An electron in a nanocrystal of tetrahedral symmetry with 16 facets

In nm, the crystal is cut out by x + y ≤ 7 and x + y − z ≤ 8, with their images under permutations of x, y and z and changes of two signs. Bound the lowest eigenvalue λ of the continuum −∇² with hard walls, and the confinement energy 38.1λ/m meV for an effective mass of m = 0.2 electron masses.

Bounds are rounded outwards (lower ones down, upper ones up). Gaps, percentages and energies in meV come from the printed bounds.

facet | copies | corners | area | distance from (0, 0, 0) | copies×area/distance
x + y = 7 | 12 | (7, 0, 0), (6, 1, −1), (1, 6, −1), (0, 7, 0), (7/2, 7/2, 7/2) | 73√2/4 | 7√2/2 | 438/7
x + y − z = 8 | 4 | (1, 1, −6), (1, 6, −1), (6, 1, −1) | 25√3/2 | 8√3/3 | 75/4

The volume is 511 + 400/3 = 1933/3, and a ball of that volume has a lower level (Faber–Krahn), so λ ≥ 0.3437. A trial state that is constant on scaled copies of the surface gives λ ≤ π²Σ(area/distance)/(3×volume) ≈ π²×81.321/(3×644.33), at most 0.4153.

The section at height z or −z has the area S = 98 − 4z² for 0 ≤ z ≤ 1, 111 − 16z − z² for 1 ≤ z ≤ 7/2, 160 − 44z + 3z² for 7/2 ≤ z ≤ 6 and 196 − 56z + 4z² for 6 ≤ z ≤ 7. By Faber–Krahn in the plane it costs at least V = (2.4048255…)²π/S, so the lowest level of −f″ + Vf is a lower bound. With each slab's least V, integrate −f″ + Vf = 0.31f downwards from f(7) = 0:

down to z | largest S | V ≥ | −f′/f
6.8 | 0.1600 | 113 | 10.9
6.4 | 1.440 | 12.6 | 3.73
6 | 4.000 | 4.54 | 2.30
5.6 | 7.680 | 2.36 | 1.66
5.2 | 12.32 | 1.47 | 1.29
4.8 | 17.92 | 1.01 | 1.04
4.4 | 24.48 | 0.742 | 0.860
4 | 32.00 | 0.567 | 0.718
3.6 | 40.48 | 0.448 | 0.601
3.2 | 49.56 | 0.366 | 0.503
2.8 | 58.36 | 0.311 | 0.419
2.4 | 66.84 | 0.271 | 0.345
2 | 75.00 | 0.242 | 0.279
1.6 | 82.84 | 0.219 | 0.218
1.2 | 90.36 | 0.201 | 0.160
0.8 | 95.44 | 0.190 | 0.105
0.4 | 97.36 | 0.186 | 0.053
0 | 98.00 | 0.185 | 0.0027

With no node and f still growing at the middle, λ ≥ 0.31. Among states even under x ↔ y and x ↔ −y, Liu's Crouzeix–Raviart bound (11982 faces) puts the first two levels above 0.337 and 0.635. Given the second, Lehmann–Goerisch turns each Ritz upper bound into a lower one, here with polynomials on 68 tetrahedra:

degree | functions | lower | upper | gap/upper | time
2 | 84 | 0.353 | 0.373 | 5.4% | 20 ms
3 | 290 | 0.36362 | 0.36450 | 0.24% | 40 ms
4 | 696 | 0.36404 | 0.36422 | 0.049% | 0.1 s
6 | 2380 | 0.364141 | 0.364166 | 0.0069% | 0.5 s

With 0.364141 ≤ λ ≤ 0.364166, the energy is 69.3688 to 69.3737 meV, of which Faber–Krahn proves 94% and the slices 85%. The lowest level that is odd under x ↔ y lies in [0.73627, 0.73706], by the same method, so it is 70.88 to 71.05 meV higher.